A stack of two layers of electrons and holes

Fermions with the Coulomb interaction fill parallel planes, each with density 1/(πr_s²) and a neutralizing background in that plane, with no tunnelling. In Hartree units, we bound the ground-state energy per particle, ε, for d = 1, 2 and 4.

Layer | Height z | Charge | r_s | Flavours | Principal masses
1 | 0 | −1 | 1.5 | 2 | 1, 2
2 | d | 1 | 1.5 | 2 | 0.5, 2.5

Bounds on ε are rounded outwards (lower ones down, upper ones up). Gaps and the trial's gain come from the printed numbers.

A layer with ν flavours has kinetic energy at least t = 1/(ν m r_s²), and its Fermi sea has the exchange energy −8/(3π√ν r_s), with m the masses' geometric mean and exchange reduced by the ellipse. From above, each layer is independently a sea, a polarized sea or a crystal (a polarized determinant of Gaussians on a triangular lattice). Let x be its share of the particles.

Layer | Share x | t | Exchange | Best state | Kinetic | Potential
1 | 1/2 | 0.15713 | −0.397 | polarized | 0.3143 | −0.5617
2 | 1/2 | 0.19876 | −0.385 | sea | 0.1988 | −0.3845
So Σxt = 0.1779 and ε ≤ −0.216.

From below (Onsager, Lieb–Narnhofer), smear each charge of layer i, and its background, over a ball of radius Rᵢ, and let zᵢⱼ be the layers' distances. By Newton's theorem that can only lower repulsion, and leaves attraction alone if Rᵢ + Rⱼ ≤ zᵢⱼ. The smeared energy is positive, once the self-energies 3x/(5R) are added. A sheet's potential is −2πn|z|, so unsmearing the backgrounds costs xᵢ⟨|zᵢⱼ + h − h′| − zᵢⱼ⟩/r_s,j² for each ordered pair of layers, h and h′ being heights in their balls. Within a layer that's 18xR/(35r_s²). For hollow shells 3/5 and 18/35 become 1/2 and 2/3.

d = 1 | 1 | 2
R | 0.5 | 0.5
R/r_s | 0.33 | 0.33
self-energy | 0.6000 | 0.6000
own background | 0.0571 | 0.0571
Opposite charges about touch for 1–2 (0.5 + 0.5 ≤ 1). No two layers' balls overlap. So ε ≥ 0.1779 − 1.2000 − 0.1142, which certifies −1.137.

d = 2 | 1 | 2
R | 1 | 1
R/r_s | 0.67 | 0.67
self-energy | 0.3000 | 0.3000
own background | 0.1143 | 0.1143
Opposite charges about touch for 1–2 (1 + 1 ≤ 2). No two layers' balls overlap. So ε ≥ 0.1779 − 0.6000 − 0.2286, which certifies −0.651.

d = 4 | 1 | 2
R | 1.62 | 1.62
R/r_s | 1.1 | 1.1
self-energy | 0.1852 | 0.1852
own background | 0.1851 | 0.1851
No two layers' balls overlap. So ε ≥ 0.1779 − 0.3704 − 0.3702, which certifies −0.563.

ε ≥ | d = 1 | d = 2 | d = 4
equal shells | −0.971 (R = 0.5) | −0.619 (R = 1) | −0.592 (R = 1.3)
unequal shells | −0.971 | −0.619 | −0.592
unequal balls | −1.137 | −0.651 | −0.563
best gap/0.394, the trial's gain over Σxt | 192% | 102% | 88%